Stark shift of N-methylthioformamide at 1 kV/cm

Treat N-methylthioformamide (SMILES CNC=S), with the dihedral S–C–N–C near 180°, as a rigid rotor with principal axes a, b and c, ignoring nuclear spin and any torsion or inversion (whose tunnelling can average away a component of a real dipole). Its calculated dipole (B3LYP/def2-SVPD) is 4.99 D along the a axis and 0.04 D along the b axis. With no angular momentum about the field, a state is a function of the field's direction n = (x, y, z) in the frame (a, b, c). In GHz, with its rounded rotational constants, a coupling of 0.5034 per D·kV/cm and L = −i n×∇ on the unit sphere,

H = 43.56 L_x² + 2.595 L_y² + 2.488 L_z² − 2.51x − 0.02y.

Bound its lowest eigenvalue E, and how well 1 kV/cm orients the dipole. All claims are about this model, not about experiment.

Bounds, including derived ones and any figure marked "at least", are rounded outwards (lower ones down, upper ones up), and the field term's minimum is rounded down. Gaps and percentages come from the printed bounds.

The field term alone gives E ≥ −2.51008. To use the kinetic energy, take Barta's bound E ≥ min Hψ/ψ with ψ = exp(k·n). The linear part of this local energy is (5.083k_x − 2.51)x + (46.048k_y − 0.02)y, when k_z = 0, and the rest is −43.56(n×k)_x² − 2.595(n×k)_y² − 2.488(n×k)_z². Cancelling the linear part, with k ≈ (0.494, 0.000434, 0), proves E ≥ −0.633. The better choice k = (0.42, 0.0004, 0) has

Hψ/ψ ≈ −0.3751x − 0.0016y − 4×10⁻⁷ x² + 0.0008xy − 0.4389y² − 0.4578z².

Add 0.458(x² + y² + z² − 1), which is zero, and complete the squares:

0.458(x + 0.0009126y − 0.4095)² + 0.01912(y − 0.03239)² + 0.000235z² − 0.5348.

Done in exact fractions, this gives E ≥ −0.535.

From above, k = (0.47, 0, 0) has |⟨n⟩| = coth 2|k| − 1/(2|k|) = 0.296303, with |k| = 0.470000, and energy (0.296303/0.470000)(2.5415·0.47² + 23.024·0² − 2.51·0.47 − 0.02·0). Hence E ≤ −0.3897.

For a convergent ladder, keep the spherical harmonics up to J, and within the rest replace the field term by its minimum, about −2.51008. That lowers H and leaves only shell J + 1 coupled; higher shells lie above 2.488(J + 2)(J + 3) − 2.51008. At J = 0 the coupled levels solve E = −2.51²/[3(2.573 − E)] − 0.02²/[3(43.538 − E)], the rest of shell 1 lies at 43.645, and the bound is the least of all these.

J | lower | Ritz (upper) | gap/|E| | time
0 | −0.66 | 0 | 169% | 4 ms
1 | −0.3927 | −0.3841 | 2.2% | 5 ms
2 | −0.391325 | −0.391297 | 0.0072% | 5 ms
3 | −0.39132252 | −0.39132249 | 7.7×10⁻⁶% | 6 ms

So the exponentials miss E by 37% from below and 0.41% from above, and the ladder passes them at J = 1 and J = 2. Second-order perturbation theory, −(2.51²/5.083 + 0.02²/46.048)/3 = −0.4132, is too low by at least 0.021. Harmonic libration about the field, with quanta 3.534 and 3.611, gives half their sum less 2.51008, or 1.0624, too high by at least 1.4. Taken alone, the dipole along a gives [−0.39132, −0.39131] and the dipole along b gives [−2.8958×10⁻⁶, −2.8954×10⁻⁶]; their sum is not excluded.

E is concave in the field, and its slope against the relative field is −√(2.51² + 0.02²)⟨cos⟩, for the angle between dipole and field. At 0.99 and 1.01 kV/cm it is at least −0.383915 and −0.398791, against at most −0.391322 midway. So (−0.383915 + 0.391322)/0.01 ≤ √(2.51² + 0.02²)⟨cos⟩ ≤ (−0.391322 + 0.398791)/0.01, and for N-methylthioformamide ⟨cos⟩ lies in [0.2950, 0.2976]. The last Ritz state has ⟨n⟩ = (0.296, 0.0003, 0), uncertified, for a dipole along (1, 0.008, 0). The next eigenvalue of this H, 5.083 above E without a field, lies in [5.308483, 5.308486] by the last row's matrices, which is 5.69980 to 5.69981 above it.

Gaps and ratios use the printed bounds unless stated. Intermediate decimals and uncertified values are each rounded from full precision, but the libration estimate uses the printed ones. The comparisons with E use the table's best bounds, which are tighter than the worked exponentials'.